Is there a gap in a qubit chain with the moves 001 ↔ 100 and 011 ↔ 101?

Each site of an infinite chain has the states |0⟩, |1⟩, and H = Σhᵢ, where hᵢ acts on 3 consecutive sites as P₁ + P₂ + P₃, with orthogonal projectors on
P₁: |001⟩ − 2|100⟩
P₂: 3|011⟩ − 2|101⟩
P₃: the span of |110⟩, |111⟩
Bound Δ, the infimum of the positive spectrum over all finite defects and domain walls between zero-energy states.

All bounds are rounded outwards (lower ones down, upper ones up). The percentage width comes from the printed bounds, as does the percentage after “at least”, which is rounded down.

The moves conserve the count N(1). Up to period 3, the repeating pattern on which no term acts is 0.

Upper bounds. H maps a finite defect in such patterns only to other shapes and positions of it, and any positive level among these is at least Δ (z is the Bloch phase per step, tried at ±1). A search of hundreds of defects for low levels gave this example:
- …000 1 000… only hops, in steps of 2. On it 5H = 5 − 2z − 2z⁻¹. At z = 1 this is 1/5.

On 4 sites, h₁+h₂ splits the strings on which it acts into connected classes:
0001 0100 (and 1 more with this spectrum): [[1,−2], [−2,4]]/5, eigenvalues 0, 1
0011 0101 1001 1100: [[58,−30,−26,0], [−30,20,0,0], [−26,0,65,−26], [0,0,−26,117]]/65, characteristic polynomial 325x⁴ − 1300x³ + 1593x² − 586x + 4, eigenvalues 0.00696, 0.665, 1.34, 1.99
0110 1010: [[22,−6], [−6,4]]/13, characteristic polynomial 13x² − 26x + 4, eigenvalues (13 − 3√13)/13, (13 + 3√13)/13
0111 1011 1101: [[22,−6,0], [−6,13,−6], [0,−6,17]]/13, eigenvalues 7/13, 19/13, 2
1110 (and 1 more with this spectrum): 2

On 5 sites, h₁+h₂+h₃ has these lowest classes:
00001 00100 10000: [[1,−2,0], [−2,5,−2], [0,−2,4]]/5, eigenvalues 0, 3/5, 7/5
00010 01000: [[1,−2], [−2,4]]/5, eigenvalues 0, 1
00011 00101 01001 01100 10001 10100: [[58,−30,−26,0,0,0], [−30,33,0,0,−26,0], [−26,0,65,−26,0,0], [0,0,−26,162,0,−30], [0,−26,0,0,65,−26], [0,0,0,−30,−26,72]]/65, characteristic polynomial (5x − 3)(5x − 7)(325x⁴ − 1625x³ + 2388x² − 1024x + 8), eigenvalues 0.00796, 3/5, 0.749, 7/5, …
00110 01010 10010 11000: [[123,−30,−26,0], [−30,20,0,0], [−26,0,65,−26], [0,0,−26,117]]/65, characteristic polynomial 325x⁴ − 1625x³ + 2603x² − 1399x + 168, eigenvalues 0.166, 0.749, 1.88, 2.20
00111 01011 01101 10011 10101 11001 11100: [[123,−30,0,−26,0,0,0], [−30,65,−30,0,0,0,0], [0,−30,130,0,−30,0,0], [−26,0,0,110,−30,−26,0], [0,0,−30,−30,40,0,0], [0,0,0,−26,0,130,−26], [0,0,0,0,0,−26,182]]/65, eigenvalues 0.263, 0.737, 1.35, 1.90, …
01110 10110 11010: [[35,−6,0], [−6,26,−6], [0,−6,17]]/13, characteristic polynomial (x − 2)(169x² − 676x + 523), eigenvalues (26 − 3√17)/13, 2, (26 + 3√17)/13

A short certificate, checked exactly, is M = 0.45{h₁,h₂} + 0.45{h₂,h₃} + 0.1{h₃,h₄} + 0.75{h₁,h₃} + 0.25{h₂,h₄} + {h₁,h₄} + ΣᵢΣ_P aᵢ(P) Pᵢ ≥ 0, where h = ΣP:
projector | a₁, a₂, a₃, a₄ | 1 − Σa
P₁ | 0.33, 0.1, 0.28, 0.11 | 0.18
P₂ | −0.05, 0.25, 0.5, 0.12 | 0.18
P₃ | −0.2, 0, 0.8, 0.22 | 0.18
The anticommutators have total weight 1 at each distance up to 3, as in H², and farther terms commute and have products ≥ 0. So the translates of M add up to at most H² − 0.18H, and Δ ≥ 0.18.

Lower bounds. Let εₘ be the least nonzero level of m consecutive terms with open ends. Terms more than 2 apart commute, so their products are ≥ 0, and ‖h‖ ≤ 1. Squaring the block and adding its translates, as Knabe did, then gives Δ ≥ (mεₘ − 2²)/(m − 2), which no length below makes positive. More flexibly, a semidefinite program makes Σᵢⱼhᵢhⱼ/(m − |i − j|) − γΣhᵢ/m + Y⊗1 − 1⊗Y ≥ 0 on the block, where Y acts on the excited states of m − 1 terms, within each class of strings that they connect. Over all translates Y cancels and only distant products are missing, so H² ≥ γH and Δ ≥ γ.
m | largest matrix | εₘ ≥ | in the class of | unknowns in Y | γ | seconds
3 | 7 | 0.00795 | 00011 | 23 | 0.141 | 0.06
4 | 13 | 0.00822 | 000011 | 81 | 0.199999 | 0.1
5 | 24 | 0.00807 | 0000011 | – | not run | 0.01
6 | 46 | 0.00807 | 00000011 | – | not run | 0.03
7 | 86 | 0.00801 | 000000011 | – | not run | 0.04
8 | 166 | 0.00801 | 0000000011 | – | not run | 0.1
9 | 314 | 0.00799 | 00000000011 | – | not run | 0.4

What mattered at m = 4. Each version of that inequality is limited by a worst block state (uncertified), whose products at distance 0, 1, … add up to about the best γ, in units of its energy. With Y = 0 it has 1, 12, 56, 31% of its energy on successive terms, whereas Y forces equal shares.
version | % of its energy in the leading parts of h | products by distance | γ
Y = 0 | P₃: 52, P₁: 40, P₂: 8 | 1.000, −1.296, 0.001, 0.032 | none
no products beyond distance 2 | P₁: 50, P₂: 27, P₃: 23 | 1.000, −0.315, −0.499 | 0.185
full | P₁: 100 | 1.000, ≈0, −0.800, ≈0 | 0.199999

So 0.199999 ≤ Δ ≤ 1/5, a width of under 0.001% of the upper bound. The level ε₉ ≤ 0.00800, with ≈0, ≈0, <1, <1, 1, 3, 15, 57, 24% of its energy on successive terms, lies at least 95% below Δ: the ends put it inside the bulk gap.